Cutting a C₁₂H₁₂ hydrocarbon with one hexagon into fragments: lower bounds in the Hubbard model

The molecule is C₁₂H₁₂, with the SMILES C=CC(=C)C1=CC(=C)C=CC1=C. Its 12 carbons, numbered in that order, have one π orbital each, and the 12 bonds are 1–2–3–4, 5–6–7–8, 9–10–11–12, 3–5, 5–11 and 7–9. The Hamiltonian is H = −t Σ hᵢⱼ + U Σ nᵢ↑nᵢ↓, where hᵢⱼ = Σσ (c†ᵢσ cⱼσ + h.c.) hops along a bond. Here t = 1 and U = 3, so energies are in units of t.

We bound E₀, the lowest energy of this finite lattice model with 12 π electrons, using interacting pieces of at most six atoms.

Bounds are rounded outwards (lower ones down, upper ones up), unless marked “about”. Gaps and percentages come from the printed numbers.

From above, the best determinant found, which breaks spin symmetry with |n↑ − n↓| up to 0.82, gives −6.958 and a Lanczos vector of spin 0 over 853,776 determinants gives E₀ ≤ −8.142, with a hopping energy of −12.7. For a lower bound, put xᵢ = nᵢ − 1 and qᵢ = xᵢ²/2. Since Σxᵢ = 0, the on-site terms equal 3Σqᵢ. If H is cut into pieces, E₀ is at least the sum of their lowest eigenvalues, each taken over all electron numbers N and spins S (Anderson's bound).

Start with the hexagons with linking pieces. A linking piece is a bond that those rings miss, with its neighbours if that makes at most six. Each term is shared equally among those of the five pieces that contain it.

piece | how many | N, S | energy ≥
−h₁₂ − (1/2)(h₂₃ + h₃₄ + h₃₅) + 3q₁ + (3/2)(q₂ + q₃ + q₄) + (3/4)q₅ | 1 | 5, 1/2 | −2.10586
−(1/2)(h₂₃ + h₃₄ + h₃₅ + h₅₆) − (1/3)h₅,₁₁ + (3/2)(q₂ + q₃ + q₄) + (3/4)q₅ + q₆ + q₁₁ | 1 | 6, 0 | −1.70030
−(1/2)(h₅₆ + h₆₇ + h₇₉ + h₁₀,₁₁) − (1/3)h₅,₁₁ − h₉,₁₀ + (3/4)q₅ + q₆ + q₁₁ + (3/2)(q₇ + q₉ + q₁₀) | 1 | 6, 0 | −2.99416
−(1/3)h₅,₁₁ − (1/2)h₁₀,₁₁ − h₁₁,₁₂ + (3/4)q₅ + (3/2)q₁₀ + q₁₁ + 3q₁₂ | 1 | 4, 1 | −1.47754
−(1/2)(h₆₇ + h₇₉) − h₇₈ + q₆ + (3/2)(q₇ + q₉) + 3q₈ | 1 | 4, 1 | −1.49508

So E₀ ≥ −2.10586 − 1.70030 − 2.99416 − 1.47754 − 1.49508 = −9.77294. The pieces' ground states disagree: ⟨h₅,₁₁⟩ is 0.54 in {5, 10, 11, 12} but 1.26 in {5, 6, 7, 9, 10, 11} (the trial state has 0.79), and ⟨q₅⟩ is 0.029 in {5, 10, 11, 12} but 0.181 in {2, 3, 4, 5, 6, 11} (the trial state has 0.153). Moving a little of a term to the piece where it contributes the higher energy raises the sum.

The next table tunes the shares, then adds a free-electron piece that spans the whole graph (its minimum is −Σ|one-electron levels|), and then lets overlapping pieces trade terms Sᵢ·Sⱼ, xᵢxⱼ and longer hops that cancel in the sum. A piece that lies inside a larger one is dropped.

pieces | how many | atoms in each | equal | tuned | free piece | trades | gap/hopping energy | seconds
bonds | 12 | 2 | −16.739 | −16.633 | −12.228 | −12.228 | 32% | 1.4
stars (an atom and its neighbours) | 8 | 3–4 | −10.131 | −8.936 | −8.936 | −8.917 | 6.1% | 2.6
connected triples | 16 | 3 | −11.466 | −10.472 | −10.130 | −10.071 | 15% | 4.2
hexagons with linking pieces | 5 | 4–6 | −9.773 | −8.741 | −8.741 | −8.635 | 3.9% | 10
connected sets of four | 23 | 4 | −11.372 | −8.905 | −8.905 | −8.715 | 4.5% | 17
bonds with all their neighbours | 8 | 4–6 | −9.967 | −8.663 | −8.663 | −8.492 | 2.8% | 16

For the bonds with all their neighbours, the three steps remove 71%, 0% and 9% of the equal shares' gap. Without the free piece, the tuned bonds do worse than simply dropping U, which gives about −14.81.

Here is a whole certificate on the bonds with all their neighbours, with the shares from the column “tuned” rounded. One piece is left with no terms. A piece's slack is its mean in the trial state less its bound.

piece | copies | N, S | energy ≥ | slack
−h₁₂ − 0.85h₂₃ − 0.65h₃₄ − 0.35h₃₅ + 3(q₁ + q₂) + 2q₃ + 1.95q₄ − 0.1q₅ | 1 | 4, 0 or 6, 0 | −2.104 | 0.026
−0.15(h₂₃ + h₅,₁₁) − 0.35(h₃₄ + h₃₅) − 0.2h₅₆ + q₃ + 1.05q₄ + 1.15q₅ + 0.1q₆ − 0.05q₁₁ | 1 | 5, 1/2 or 7, 1/2 | −0.835 | 0.063
−0.2(h₃₅ + h₅,₁₁) − 0.35h₅₆ − 0.05h₆₇ + 1.3q₅ + 0.7q₆ − 0.05q₇ | 1 | tie, 4 to 6 electrons | −0.582 | 0.081
−0.1(h₃₅ + h₁₀,₁₁) − 0.15h₅₆ − 0.2(h₅,₁₁ + h₁₁,₁₂) + 0.75q₅ + 0.1q₆ + 0.55(q₁₁ + q₁₂) | 1 | 6, 0 | −0.531 | 0.041
−0.3(h₅₆ + h₇₉) − 0.65h₆₇ − 0.55h₇₈ + 2.2q₆ + 1.6(q₇ + q₈) + 0.05q₉ | 1 | 5, 1/2 | −1.272 | 0.104
−0.45h₅,₁₁ − 0.5h₉,₁₀ − 0.9h₁₀,₁₁ − 0.8h₁₁,₁₂ − 0.1q₅ + 0.4q₉ + 2.55q₁₀ + 2.5q₁₁ + 2.45q₁₂ | 1 | 5, 1/2 | −1.918 | 0.117
−0.3h₆₇ − 0.45h₇₈ − 0.7h₇₉ − 0.5h₉,₁₀ − 0.1q₆ + 1.45q₇ + 1.4q₈ + 2.55q₉ + 0.45q₁₀ | 1 | 5, 1/2 | −1.445 | 0.113

So E₀ ≥ −2.104 − 0.835 − 0.582 − 0.531 − 1.272 − 1.918 − 1.445 = −8.687. The slacks add up to 0.545, which is this certificate's gap, and 21% of that lies in the piece on {5, 9, 10, 11, 12}. The best entry in the table of all the cuts gives −8.492 ≤ E₀ ≤ −8.142.